Forces and potentials from energy bounds for ¹A₁, ³T₂ and ¹T₂ in two electrons on four charges 5/4 (regular tetrahedron, R = 1.5 bohr)

Two electrons move in the continuum around fixed point charges: X(1), X(2), X(3) and X(4) form a regular tetrahedron of edge R, where R = 1.5. In atomic units Ĥ = h₁ + h₂ + 1/r₁₂, with h = −∇²/2 − (5/4)/r_X(1) − (5/4)/r_X(2) − (5/4)/r_X(3) − (5/4)/r_X(4). Energies omit the Coulomb energy among the centres, 6·(25/16)/1.5 = 6.25. The point group is Td, with X(1) at (0.53, 0.53, 0.53), X(2) at (−0.53, −0.53, 0.53), X(3) at (0.53, −0.53, −0.53) and X(4) at (−0.53, 0.53, −0.53). In each of the sectors ¹A₁ (totally symmetric), ³T₂ (transforming like z) and ¹T₂, the levels are E₀ ≤ E₁ ≤ …, with each multiplet counted once. What does an enclosure of E₀ prove about the exact state?

Bounds are rounded outwards (lower ones and ρ down, upper ones up), and the factor 2λ + 2c − s is rounded up. Relative widths come from the printed numbers.

Certified lower bounds on the levels of h include −3.826 (1a₁), −2.529 (1t₂), −1.627 (2a₁), −1.399 (2t₂) and −1.163 (3t₂). Their sums bound the levels of Ĥ, as the repulsion is positive. Bazley's projection, 1/r₁₂ ≥ (Q r₁₂ Q)⁻¹ with Q spanned by the pairs of 39 orbitals, restores part of it:

sector | some low configurations without repulsion | Bazley's E₀ ≥ | Bazley's E₁ ≥
¹A₁ | (1a₁)² −7.652, 1a₁ 2a₁ −5.453, (1t₂)² −5.058 | −6.816 | −4.961
³T₂ | 1a₁ 1t₂ −6.355, 1a₁ 2t₂ −5.225, 1a₁ 3t₂ −4.989 | −5.772 | −4.775
¹T₂ | 1a₁ 1t₂ −6.355, 1a₁ 2t₂ −5.225, (1t₂)² −5.058 | −5.568 | −4.783

A normalized ψ of K correlated Gaussians has λ = ⟨Ĥ⟩ and r = (Ĥ − λ)ψ. Even with half its kinetic energy, h is certified to stay above −4.7. So with T the electrons' kinetic energy and any s > 0, Ĥ + c ≥ (T + s)/2 for c = 9.4 + s/2. Given ρ ≤ E₁ and μ ≥ ⟨r|(Ĥ + c)⁻¹|r⟩, the weighted Temple inequality bounds λ − E₀ by ε = μ(ρ + c)/(ρ − λ). Where Bazley's bound on E₀ is closer, ε is the distance to that. The part χ of ψ orthogonal to the exact state lies above ρ and has ⟨χ|Ĥ − E₀|χ⟩ ≤ ε, so ‖χ‖² ≤ b = ε/(ρ − λ) and ⟨χ|T|χ⟩ ≤ τ = 2ε + (2λ + 2c − s)b. By hydrogen's inequality ⟨χ|1/r|χ⟩ ≤ ‖χ‖‖∇χ‖, its 1/r₁₂ is at most √(bτ), and its Σ1/r over both electrons twice that. For an operator A ≥ 0, √⟨A⟩ obeys the triangle inequality, so the exact mean lies between the two values (√⟨ψ|A|ψ⟩ ± √⟨χ|A|χ⟩)², once the larger is divided by 1 − b. Each step is rounded outwards, with μ covering the rounding of λ, and each ± has one more unit in its last digit for the rounding of the root before it. Each Σ1/r is averaged over equivalent centres.

¹A₁ has ρ = −4.961, s = 2 and c = 10.4. Some smaller bases give:

K | λ | μ | ε | b | τ | √(T in ψ) ± √τ | exact T
8 | −6.78698 | 0.00317 | 0.00945 | 0.00518 | 0.0460 | 1.448 ± 0.216 | [1.5, 2.8]
16 | −6.78806 | 0.000380 | 0.00114 | 0.000624 | 0.00555 | 1.4487 ± 0.0746 | [1.88, 2.33]
32 | −6.7882014 | 3.01×10⁻⁵ | 0.0000896 | 4.91×10⁻⁵ | 0.000436 | 1.4488 ± 0.0210 | [2.03, 2.17]

At K = 64 (69 s), λ = −6.78821142 and μ = 2.94×10⁻⁶. Rounding up, ε = 0.00000876, b = 0.00000876/1.82721142 = 4.80×10⁻⁶, τ = 2·0.00000876 + 5.23·4.80×10⁻⁶ = 4.27×10⁻⁵ and √(bτ) = 1.44×10⁻⁵.

A | mean in ψ | its root ± √(bound in χ) | exact mean | relative width
T | 2.099081 | 1.44882 ± 0.00655 | [2.080, 2.119] | 1.9%
1/r₁₂ | 0.797306 | 0.89292 ± 0.00381 | [0.790, 0.805] | 1.9%
Σ1/r_X(1) | 1.936920 | 1.39173 ± 0.00538 | [1.921, 1.952] | 1.6%

³T₂ has ρ = −4.775, s = 2 and c = 10.4. Some smaller bases give:

K | λ | μ | ε | b | τ | √(T in ψ) ± √τ | exact T
16 | −5.76342 | 0.00140 | 0.00797 | 0.00807 | 0.0747 | 1.628 ± 0.275 | [1.8, 3.7]
32 | −5.76390 | 0.000221 | 0.00126 | 0.00128 | 0.0119 | 1.628 ± 0.111 | [2.30, 3.03]
64 | −5.763977 | 3.13×10⁻⁵ | 0.000179 | 0.000181 | 0.00168 | 1.6279 ± 0.0411 | [2.51, 2.79]

At K = 128 (81 s), λ = −5.7639882 and μ = 5.25×10⁻⁶. Rounding up, ε = 0.0000299, b = 0.0000299/0.9889882 = 3.03×10⁻⁵, τ = 2·0.0000299 + 7.28·3.03×10⁻⁵ = 0.000281 and √(bτ) = 9.23×10⁻⁵.

A | mean in ψ | its root ± √(bound in χ) | exact mean | relative width
T | 2.65000 | 1.6279 ± 0.0169 | [2.59, 2.71] | 4.5%
1/r₁₂ | 0.569338 | 0.75454 ± 0.00962 | [0.554, 0.584] | 5.3%
Σ1/r_X(1) | 1.79667 | 1.3404 ± 0.0137 | [1.760, 1.834] | 4.1%

¹T₂ has ρ = −4.783, s = 2 and c = 10.4. Some smaller bases give:

K | λ | μ | ε | b | τ | √(T in ψ) ± √τ | exact T
16 | −5.5328 | 0.00371 | 0.0278 | 0.0371 | 0.343 | 1.584 ± 0.587 | [0.9, 4.9]
32 | −5.53418 | 0.000499 | 0.00374 | 0.00498 | 0.0461 | 1.584 ± 0.216 | [1.8, 3.3]
64 | −5.534359 | 8.32×10⁻⁵ | 0.000622 | 0.000828 | 0.00766 | 1.5838 ± 0.0877 | [2.23, 2.80]

At K = 128 (85 s), λ = −5.5343860 and μ = 1.16×10⁻⁵. Rounding up, ε = 0.0000868, b = 0.0000868/0.7513860 = 0.000116, τ = 2·0.0000868 + 7.74·0.000116 = 0.00108 and √(bτ) = 0.000354.

A | mean in ψ | its root ± √(bound in χ) | exact mean | relative width
T | 2.50850 | 1.5838 ± 0.0330 | [2.40, 2.62] | 8.8%
1/r₁₂ | 0.73038 | 0.8546 ± 0.0190 | [0.698, 0.764] | 9.0%
Σ1/r_X(1) | 1.75465 | 1.3246 ± 0.0268 | [1.68, 1.83] | 8.5%

The total energy E is E₀ ∈ [λ − ε, λ] plus the centres' own 6.25. The virial theorem gives the force on a uniform stretch, −R dE/dR = E + ⟨T⟩:

state | E | E + ⟨T⟩ | dE/dR | the frame tends to
¹A₁ | [−0.5383, −0.5382] | [1.5417, 1.5808] | [−1.054, −1.027] | expand
³T₂ | [0.4859, 0.4861] | [3.0759, 3.1961] | [−2.131, −2.050] | expand
¹T₂ | [0.7155, 0.7157] | [3.1155, 3.3357] | [−2.23, −2.07] | expand

The exact means are ordered (with overlapping ones in braces) as follows.
T: ¹A₁ < {¹T₂, ³T₂}
1/r₁₂: ³T₂ < ¹T₂ < ¹A₁
Σ1/r_X(1): {¹T₂, ³T₂} < ¹A₁